Whole electrons as constraints: methanethiol (CH₃SH) as the C–S bond stretches, (8e, 8o)

The model geometry is Cs, with these bond lengths in Å: C–S 1.81; C–H1, C–H3 1.09; C–H2 1.09; S–H4 1.35. Angles: H2–C–S 106°, H1–C–S 112°, H4–S–C 97°. Dihedrals: H1–C–S–H4 62°, H2–C–S–H4 180°. From there C–S is set to r = 1.81, 3.6, 4.5 and 5.8 Å, the pieces moving rigidly. At each point H is the Coulomb Hamiltonian of 8 electrons in the 8 active orbitals of a ¹A′ CASSCF/cc-pVDZ solution, with 9 inner orbitals (7 a′, 2 a″) kept full. This finite model is defined by its integrals in double precision, and its lower bounds say nothing about the continuum.

The active orbitals are rotated to diagonalize their Löwdin population on one side of the bond, A (C, H1, H2 and H3), assigned to A if that exceeds ½, and made natural within each side. At 5.8 Å, A has orbitals 1, 2, 3, 4 and 5 of these (Cs labels):
1 (a′): σ(C–H1, C–H3); H1/H3 1s 44%, C 2s 27%
2 (a″): σ(C–H1, C–H3); C 2p 55%, H1/H3 1s 44%
3 (a′): on C; C 2p 87%, C 2s 11%
4 (a″): σ*(C–H1, C–H3); H1/H3 1s 54%, C 2p 41%
5 (a′): σ*(C–H1, C–H3); H1/H3 1s 53%, C 2s 24%
6 (a′): σ(S–H4); S 3p 56%, H4 1s 41%
7 (a′): S 3p
8 (a′): σ*(S–H4); H4 1s 51%, S 3p 38%

E(r) is H's lowest singlet eigenvalue, in millihartree (mEh) from −437.800 hartree, and the stretching energy is E(5.8 Å) − E(1.81 Å). Do the density-matrix lower bounds share out fractions of an electron, and what does it buy to forbid that?

Energy bounds are rounded outwards (lower ones down, upper ones up). The gaps and percentages that follow come from the printed numbers.

⟨H⟩ is linear in the one- and two-electron density matrices (the moments), so its minimum under conditions that every state obeys is a lower bound, here certified in interval arithmetic. The minimizing moments are called the optimum. With annihilators a, occupations n = a†a and their total N, ⟨B†B⟩ ≥ 0 for any linear combination B of monomials aa (D), a†a† (Q) or a†a (G). For aaa (T1) or a†aa (T2), the three-electron terms cancel in ⟨B†B + BB†⟩ ≥ 0. The moments are spin-invariant, and obey the sum rules ⟨X(N − 8)⟩ = ⟨XS_z⟩ = 0 for X = 1 or a†a.

A count K, meaning a sum of occupations with integer coefficients, has integer eigenvalues, so ⟨(K − j)(K − j − 1)⟩ ≥ 0 for every whole j. This cut is linear in the moments. It says that if ⟨K⟩ has the fractional part f, then K's variance is at least f(1 − f), where G only asks for 0.

Full CI gives a numerically exact trial state Ψ, and a stretching energy of 112.779 mEh. Each lower bound below is followed by its gap to the trial energy, as a share of that. N_A counts the active electrons on A, and is listed by its mean and variance (rounded and uncertified).
r | E ≤ | N_A in Ψ | E ≥ by DQG | its N_A | E ≥ by DQG+T1+T2 | its N_A
1.81 Å | 0.392 | 4.868, 0.398 | −5.02 (4.8%) | 4.868, 0.391 | 0.268 (0.11%) | 4.869, 0.398
3.6 Å | 108.520 | 4.988, 0.026 | 101.94 (5.8%) | 4.982, 0.028 | 108.436 (0.074%) | 4.988, 0.027
4.5 Å | 112.717 | 4.999, 0.002 | 106.82 (5.2%) | 4.997, 0.003 | 112.660 (0.051%) | 4.999, 0.002
5.8 Å | 113.171 | 5.000, 0.000 | 107.49 (5.0%) | 4.999, 0.000 | 113.118 (0.047%) | 5.000, 0.000
At 5.8 Å neither optimum clearly breaks the cut for N_A, but other counts can still be too sharp.

At 5.8 Å, Ψ has the leading weights |22100210⟩ 0.966, |22100012⟩ 0.012, |11111210⟩ 0.0073, |20120210⟩ 0.0045 (digits are occupations), and the mean occupations 1.98, 1.98, 1.00, 0.02, 0.02, 1.97, 1.00, 0.03. The DQG optimum has 1.98, 1.98, 1.00, 0.02, 0.02, 1.97, 1.00, 0.03. A search over coefficients 0 and ±1 now adds, at first one at a time, cuts that are violated by over 0.001 (n with no arrow counts both spins). Each line describes the optimum under the cuts above it, only the first few are shown, and a sum marked ≈ was taken before rounding. From DQG, each line's cut is the best of up to six tried.

From DQG, where E ≥ 107.49:
K = n₁↑ + n₂↑ + n₃↓ + n₄↑ + n₅↑ − n₆↑ − n₈↑ has the mean 1.4996 and the variance 0.2444, below 0.4996×0.5004 = 0.2500 (in Ψ, 1.5000 and 0.2527). Imposing ⟨(K − 1)(K − 2)⟩ ≥ 0 gives E ≥ 107.54, with 0.9% of the gap closed.
K = n₁↑ + n₂↑ + n₃↑ + n₆↓ + n₈↑ − n₁↓ − n₂↓ − n₆↑ − n₈↓ has the mean 0.4999 and the variance 0.2419, below 0.4999×0.5001 = 0.2500 (in Ψ, 0.5002 and 0.2542). Imposing ⟨K(K − 1)⟩ ≥ 0 gains next to nothing.
K = n₅↓ + n₇ − n₄↑ − n₅↑ has the mean 0.9891 and the variance 0.0060, below 0.9891×0.0109 = 0.0108 (in Ψ, 0.9902 and 0.0116). Imposing ⟨K(K − 1)⟩ ≥ 0 gives E ≥ 107.57, with 1.4% of the gap closed so far.
K = n₁ + n₂↓ + n₃ + n₄ + n₅ − n₆ − n₈ has the mean 2.0113 and the variance 0.0094, below 0.0113×0.9887 = 0.0112 (in Ψ, 2.0110 and 0.0109). Imposing ⟨(K − 2)(K − 3)⟩ ≥ 0 gains next to nothing.
K = N_A = n₁ + n₂ + n₃ + n₄ + n₅ has the mean 4.9986 and the variance 0.0003, below 0.9986×0.0014 = 0.0014 (in Ψ, 5.0000 and 0.0000). Imposing ⟨(K − 4)(K − 5)⟩ ≥ 0 gives E ≥ 107.64, with 2.6% of the gap closed so far.

At 3.6 Å, the orbitals are 1 [σ(C–H1, C–H3), a′], 2 [σ(C–H1, C–H3), a″], 3 [on C, a′], 4 [σ*(C–H1, C–H3), a″], 5 [σ*(C–H1, C–H3), a′], 6 [σ(S–H4), a′], 7 [S 3p, a′] and 8 [σ*(S–H4), a′], with the first 5 on A. Ψ has the leading weights |22100210⟩ 0.941, |22000220⟩ 0.018, |22100012⟩ 0.011, |11111210⟩ 0.0071, and the mean occupations 1.98, 1.98, 0.99, 0.02, 0.02, 1.97, 1.01, 0.03. The DQG optimum has 1.98, 1.97, 0.98, 0.02, 0.02, 1.97, 1.02, 0.03.

From DQG, where E ≥ 101.94:
K = n₃ + n₇ + n₈↑ − n₂ − n₄ has the mean 0.0162 and the variance 0.0114, below 0.0162×0.9838 = 0.0159 (in Ψ, 0.0154 and 0.0239). Imposing ⟨K(K − 1)⟩ ≥ 0 gains next to nothing.
K = n₆↑ + n₈↑ − n₃↓ has the mean 0.5084 and the variance 0.2485, below 0.5084×0.4916 = 0.2499 (in Ψ, 0.5055 and 0.2501). Imposing ⟨K(K − 1)⟩ ≥ 0 gives E ≥ 101.99, with 0.8% of the gap closed so far.

The lower bounds after up to 29 such cuts each (at most 12 a round), with the share of each gap that the cut for N_A alone closes, and that all of them close (– if the search found none violated by over 0.001 at the start, or there was no gap):
r | DQG and cuts | N_A alone | all cuts | DQG+T1+T2 and cuts | N_A alone | all cuts
1.81 Å | −4.99 (4.8%) | – | 0.6% | 0.268 (0.11%) | – | –
3.6 Å | 102.01 (5.8%) | – | 1.1% | 108.436 (0.074%) | – | –
4.5 Å | 106.90 (5.2%) | – | 1.4% | 112.660 (0.051%) | – | –
5.8 Å | 107.67 (4.9%) | – | 3.2% | 113.118 (0.047%) | – | –

At 5.8 Å, DQG with cuts (22 s, the whole search included) is still looser than DQG+T1+T2 without (7.5 s). In this orbital space the stretching energy is at least 107.49 − 0.392 = 107.098 mEh by DQG, and at least 113.118 − 0.392 = 112.726 by DQG+T1+T2.